The order of the low levels of Li₂⁴⁺ beside two charges −1/2 (line, R = 0.8 bohr)

Two electrons move in the continuum around fixed point charges: Li(1), X(1), X(2) and Li(2) lie on a line in that order, with spacing R, where R = 0.8. In atomic units Ĥ = h₁ + h₂ + 1/r₁₂, with h = −∇²/2 − 3/r_Li(1) + (1/2)/r_X(1) + (1/2)/r_X(2) − 3/r_Li(2). Energies omit the Coulomb energy among the centres, −2·(3/2)/0.8 + (1/4)/0.8 − 2·(3/2)/1.6 + 9/2.4 = −1.5625. The point group is D∞h, of whose rotations about the z axis only multiples of 45° are used to sort the states. Levels are numbered 1¹Σg⁺, 2¹Σg⁺, … in each sector. How much of their order can be proved?

Bounds are rounded outwards (lower ones down, upper ones up). Gaps come from the printed numbers.

The states of h below −0.63 are counted by the eigenvalues above 1 of its Birman–Schwinger kernel. Expanding that in 2024 Sturmians, with a bound on the rest, shows that eigenvalue number 28 is at most 0.988, so there are only 27: 5×σg + 4×σu + 3×πu + 2×πg + 2×δg + δu + φu. Gaussian orbitals |i⟩ approximate those, and 2×σu + πu + 2×σg + πg more allow for correlation. Bounds on their residuals prove h ≥ Σ eᵢ|i⟩⟨i| − 0.63(1 − P), where P projects on all 35. These are the main ones used below, with their radius about the centre of |charge|, their mean inverse distance from each kind of centre (which shows where they sit) and their e:

orbital | √⟨r²⟩ | ⟨1/r_Li(1)⟩ | ⟨1/r_X(1)⟩ | e
1σg | 1.34 | 1.68 | 0.91 | −4.859
1σu | 1.35 | 1.71 | 0.90 | −4.813
2σg | 1.71 | 0.68 | 0.78 | −1.835
1πu | 1.97 | 0.57 | 0.62 | −1.798
3σg | 2.7 | 0.53 | 0.52 | −1.554
2σu | 2.8 | 0.53 | 0.43 | −1.508
1πg | 2.3 | 0.56 | 0.52 | −1.450

Without repulsion a configuration has its bare energy, the sum of its e. A state with an electron outside P is only known to lie above −4.859 − 0.63 = −5.489, a ceiling on every bound from these orbitals. Bazley's projection restores part of the repulsion: by Cauchy–Schwarz, 1/r₁₂ is at least the operator that is (Q r₁₂ Q)⁻¹ on a set Q of configurations and 0 elsewhere, so that replacement lowers every level. Here Q holds all 1225 products, and the true Ĥ in the same space gives upper bounds (35 s). Each gap is relative to the level's distance below the one-electron ion at −4.857.

level | leading configuration (uncertified) | its bare energy | lower | upper | gap
1¹Σg⁺ | (1σg)² 54% | −4.859 − 4.859 = −9.718 | −9.265 | −9.259 | 0.14%
1³Σu⁺ | 1σg 1σu over 99% | −4.859 − 4.813 = −9.672 | −9.263 | −9.257 | 0.14%
1¹Σu⁺ | 1σg 1σu 96% | −4.859 − 4.813 = −9.672 | −8.131 | −7.962 | 5.4%
2¹Σg⁺ | (1σu)² 52% | −4.813 − 4.813 = −9.626 | −8.128 | −7.959 | 5.4%
1³Πu | 1σg 1πu 88% | −4.859 − 1.798 = −6.657 | −6.200 | −6.188 | 0.90%
1¹Πu | 1σg 1πu 85% | −4.859 − 1.798 = −6.657 | −6.185 | −6.170 | 1.1%
1³Σg⁺ | 1σg 2σg 79% | −4.859 − 1.835 = −6.694 | −6.183 | −6.172 | 0.84%
1¹Πg | 1σu 1πu 80% | −4.813 − 1.798 = −6.611 | −6.160 | −6.147 | 1.0%
1³Πg | 1σu 1πu 84% | −4.813 − 1.798 = −6.611 | −6.159 | −6.147 | 0.93%
3¹Σg⁺ | 1σg 2σg 50% | −4.859 − 1.835 = −6.694 | −6.153 | −6.133 | 1.6%
2³Σu⁺ | 1σu 2σg 68% | −4.813 − 1.835 = −6.648 | −6.147 | −6.137 | 0.78%
2¹Σu⁺ | 1σg 2σu 35% | −4.859 − 1.508 = −6.367 | −6.126 | −6.113 | 1.0%
2³Σg⁺ | 1σg 3σg 46% | −4.859 − 1.554 = −6.413 | −6.070 | −6.058 | 1.0%
3³Σu⁺ | 1σg 2σu 42% | −4.859 − 1.508 = −6.367 | −6.053 | −6.039 | 1.2%
4¹Σg⁺ | 1σg 2σg 41% | −4.859 − 1.835 = −6.694 | −6.042 | −6.012 | 2.6%
3¹Σu⁺ | 1σu 2σg 57% | −4.813 − 1.835 = −6.648 | −6.032 | −5.996 | 3.2%
4³Σu⁺ | 1σu 3σg 51% | −4.813 − 1.554 = −6.367 | −5.811 | −5.791 | 2.1%
3³Σg⁺ | 1σu 2σu 56% | −4.813 − 1.508 = −6.321 | −5.807 | −5.789 | 1.9%
2³Πg | 1σg 1πg 78% | −4.859 − 1.450 = −6.309 | −5.806 | −5.785 | 2.3%

The same calculation puts every other level at −5.779 or above, so exactly 7·1 + 2·2 + 7·3 + 3·6 = 50 states lie lower, counting each level's spin and spatial degeneracy. The proved order is {1¹Σg⁺, 1³Σu⁺} < {1¹Σu⁺, 2¹Σg⁺} < 1³Πu < {1¹Πu, 1³Σg⁺} < {1¹Πg, 1³Πg, 3¹Σg⁺, 2³Σu⁺} < 2¹Σu⁺ < 2³Σg⁺ < {3³Σu⁺, 4¹Σg⁺, 3¹Σu⁺} < {4³Σu⁺, 3³Σg⁺, 2³Πg}, with chains of overlapping enclosures in braces. Within braces, 3³Σu⁺ lies below 3¹Σu⁺. Repulsion puts 1³Πg below 3¹Σu⁺, although 1σu 1πu starts 0.037 above 1σu 2σg.

Separate Temple–Lehmann bounds with correlated Gaussians narrow 1¹Σg⁺ to [−9.259663, −9.2596492], 1³Σu⁺ to [−9.25771591, −9.25771164], 1¹Σu⁺ to [−7.97709918, −7.97709007] and 2¹Σg⁺ to [−7.974625, −7.974582]. That sharpens the order to 1¹Σg⁺ < 1³Σu⁺ < 1¹Σu⁺ < 2¹Σg⁺ < 1³Πu < {1¹Πu, 1³Σg⁺} < {1¹Πg, 1³Πg, 3¹Σg⁺, 2³Σu⁺} < 2¹Σu⁺ < 2³Σg⁺ < {3³Σu⁺, 4¹Σg⁺, 3¹Σu⁺} < {4³Σu⁺, 3³Σg⁺, 2³Πg}. Within braces, 3³Σu⁺ lies below 3¹Σu⁺.

Where one configuration makes up at least half of both a triplet and a singlet of the same symmetry, the best of these enclosures test Hund's rule. The means are those of the pure configuration in each spin:

configuration | levels | ⟨r₁₂⟩ | ⟨1/r₁₂⟩ | singlet − triplet | lower level
1σg 1σu | 1³Σu⁺, 1¹Σu⁺ | 2.52, 0.740 | 0.412, 1.85 | [1.28061246, 1.28062584] | triplet
1σg 1πu | 1³Πu, 1¹Πu | 2.25, 2.17 | 0.534, 0.589 | [0.003, 0.030] | triplet
1σg 2σg | 1³Σg⁺, 3¹Σg⁺ | 2.04, 2.00 | 0.572, 0.669 | [0.019, 0.050] | triplet
1σu 1πu | 1³Πg, 1¹Πg | 2.23, 2.21 | 0.538, 0.581 | [−0.013, 0.012] | undecided
1σu 2σg | 2³Σu⁺, 3¹Σu⁺ | 2.06, 2.00 | 0.570, 0.664 | [0.105, 0.151] | triplet